The ground state's angular momentum in a quantum ring in a non-uniform field

The Hamiltonian H = (−i∇ − A)² + 4r² acts on the continuum ring 1/2 < r < 1, with ∂ψ/∂r = 0 at r = 1/2 and ψ = 0 at r = 1. The field is B = 10 − 4r², in the hole too, so A_φ = 5r − r³. Which angular factor e^(imφ) has the lowest level E, and what is E?

Bounds are rounded outwards (lower ones down, upper ones up). Gaps come from the printed numbers.

The enclosed flux is Φ = 5r² − r⁴ quanta, and sector m has the potential (m − Φ)²/r² + 4r². Since 1.1875 ≤ Φ ≤ 4, any m < 1 or m > 4 has a higher potential everywhere than the nearer of those two, and can't be lowest. Put r = 1/2 + ½x and call the radial function f(x). For f > 0 obeying the boundary conditions, a sector's lowest level lies within the range of Hf/f (Barta). When its numerator and denominator are expanded in x^j(1 − x)^(n − j), with n the larger degree, Hf/f is a weighted mean of the ratios of their coefficients. Numerical solutions suggest separating the sectors at 16.3.

m = 2: Hf = [−(256 + 512x + 256x²)f″ − (256 + 256x)f′ + (233 − 680x + 1316x² + 1368x³ − 2x⁴ − 184x⁵ − 12x⁶ + 8x⁷ + x⁸)f]/(64 + 128x + 64x²), with f′(0) = 0.
  f = (1 − x)(28 + 28x − 16x² − 11x³ + 7x⁴), f′ = −88x + 15x² + 72x³ − 35x⁴,
  Hf/f = (29052 + 69916x + 67072x² + 31757x³ − 18497x⁴ − 46332x⁵ − 11292x⁶ + 12430x⁷ + 2454x⁸ − 1256x⁹ − 188x¹⁰ + 45x¹¹ + 7x¹²)/(1792 + 5376x + 4352x² − 960x³ − 1984x⁴ + 192x⁵ + 448x⁶).
The ratios are 29052/1792 ≈ 16.21, 418540/26880 ≈ 15.57, 2753580/181760 ≈ 15.15, 10939297/732480 ≈ 14.93, 29202436/1959296 ≈ 14.90, 55079048/3665344 ≈ 15.03, 75044416/4919040 ≈ 15.26, 74149776/4774336 ≈ 15.53, 52518336/3328640 ≈ 15.78, 25893376/1627456 ≈ 15.91, 8399104/530432 ≈ 15.83, 1602048/103680 ≈ 15.45, 135168/9216 ≈ 14.67, all below 16.3.

m = 1: Hf = [−(256 + 512x + 256x²)f″ − (256 + 256x)f′ + (73 + 472x + 1764x² + 1240x³ − 34x⁴ − 184x⁵ − 12x⁶ + 8x⁷ + x⁸)f]/(64 + 128x + 64x²).
  f = (1 − x)(10 + 10x − 11x² + 3x³), f′ = −42x + 42x² − 12x³,
  Hf/f = (11482 + 26954x + 20021x² + 12779x³ − 5928x⁴ − 10528x⁵ + 2134x⁶ + 1882x⁷ − 330x⁸ − 114x⁹ + 13x¹⁰ + 3x¹¹)/(640 + 1920x + 1216x² − 576x³ − 320x⁴ + 192x⁵).
The ratios are 11482/640 ≈ 17.941, 153256/8960 ≈ 17.104, 921071/55616 ≈ 16.561, 3300428/202368 ≈ 16.309, 7840600/480448 ≈ 16.319, 12952576/782848 ≈ 16.545, 15149840/894912 ≈ 16.929, 12513728/718976 ≈ 17.405, 7136896/398528 ≈ 17.908, 2672128/145408 ≈ 18.377, 590592/31488 ≈ 18.756, 58368/3072 ≈ 19.000, all above 16.3.

m = 3: Hf = [−(256 + 512x + 256x²)f″ − (256 + 256x)f′ + (905 − 1832x + 868x² + 1496x³ + 30x⁴ − 184x⁵ − 12x⁶ + 8x⁷ + x⁸)f]/(64 + 128x + 64x²).
  f = (1 − x)(5 + 5x + x² − 3x³), f′ = −8x − 12x² + 12x³,
  Hf/f = (6573 + 9701x + 20661x² + 19561x³ + 13994x⁴ − 1878x⁵ − 5438x⁶ − 294x⁷ + 585x⁸ + 49x⁹ − 23x¹⁰ − 3x¹¹)/(320 + 960x + 1024x² + 256x³ − 320x⁴ − 192x⁵).
The ratios are 6573/320 ≈ 20.54, 82004/4480 ≈ 18.30, 479186/28224 ≈ 16.98, 1726600/105472 ≈ 16.37, 4247488/259392 ≈ 16.37, 7453248/440192 ≈ 16.93, 9457248/525248 ≈ 18.01, 8612992/440064 ≈ 19.57, 5476864/253312 ≈ 21.62, 2300928/95232 ≈ 24.16, 571904/20992 ≈ 27.24, 63488/2048 ≈ 31.00, all above 16.3.

m = 4: Hf = [−(256 + 512x + 256x²)f″ − (256 + 256x)f′ + (2089 − 2984x + 420x² + 1624x³ + 62x⁴ − 184x⁵ − 12x⁶ + 8x⁷ + x⁸)f]/(64 + 128x + 64x²).
  f = (1 − x)(3 + 3x − 2x²), f′ = −10x + 6x²,
  Hf/f = (8827 + 4483x − 7262x² + 12100x³ + 4218x⁴ − 3614x⁵ − 712x⁶ + 356x⁷ + 51x⁸ − 13x⁹ − 2x¹⁰)/(192 + 576x + 448x² − 64x³ − 128x⁴).
The ratios are 8827/192 ≈ 45.97, 92753/2496 ≈ 37.16, 430300/14272 ≈ 30.15, 1174632/47296 ≈ 24.84, 2115824/100672 ≈ 21.02, 2658384/143936 ≈ 18.47, 2378176/140096 ≈ 16.98, 1498368/91712 ≈ 16.34, 633344/38656 ≈ 16.38, 160768/9472 ≈ 16.97, 18432/1024 ≈ 18.00, all above 16.3.

So the ground state has m = 2. Polynomials fitted to flatten Hf/f about the numerical energies, checked exactly, for it and for m = 1, which lies about 1.62 higher:
degree | E ≥ | E ≤ | m = 1 level ≥ | ≤ | E's gap/splitting | seconds
3 | 14.4 | 22.0 | 14 | 27 | 4.7 | 0.006
4 | 14.1 | 19.2 | 16.5 | 18.6 | 3.1 | 0.01
6 | 15.354 | 15.398 | 16.975 | 17.018 | 0.027 | 0.02
8 | 15.3756 | 15.3769 | 16.9945 | 16.9978 | 8.0e-4 | 0.03
11 | 15.376223 | 15.376247 | 16.9961981 | 16.9962062 | 1.5e-5 | 0.04
15 | 15.376234744 | 15.376234799 | 16.996202199 | 16.996202215 | 3.4e-8 | 0.05

The candidate sectors' lowest levels are about 16.996 (m = 1), 15.376 (m = 2), 18.555 (m = 3) and 26.185 (m = 4).

The lowest sector as B is scaled:
factor | m | lower | upper
0.3 | 1 | 15.2084 | 15.2085
0.55 | 1 | 14.8480 | 14.8481
0.85 | 2 | 15.6022 | 15.6023
1 | 2 | 15.3762 | 15.3763
1.1 | 2 | 15.4434 | 15.4435
So E is lower at factor 0.55 than at 0.3, although the field is stronger.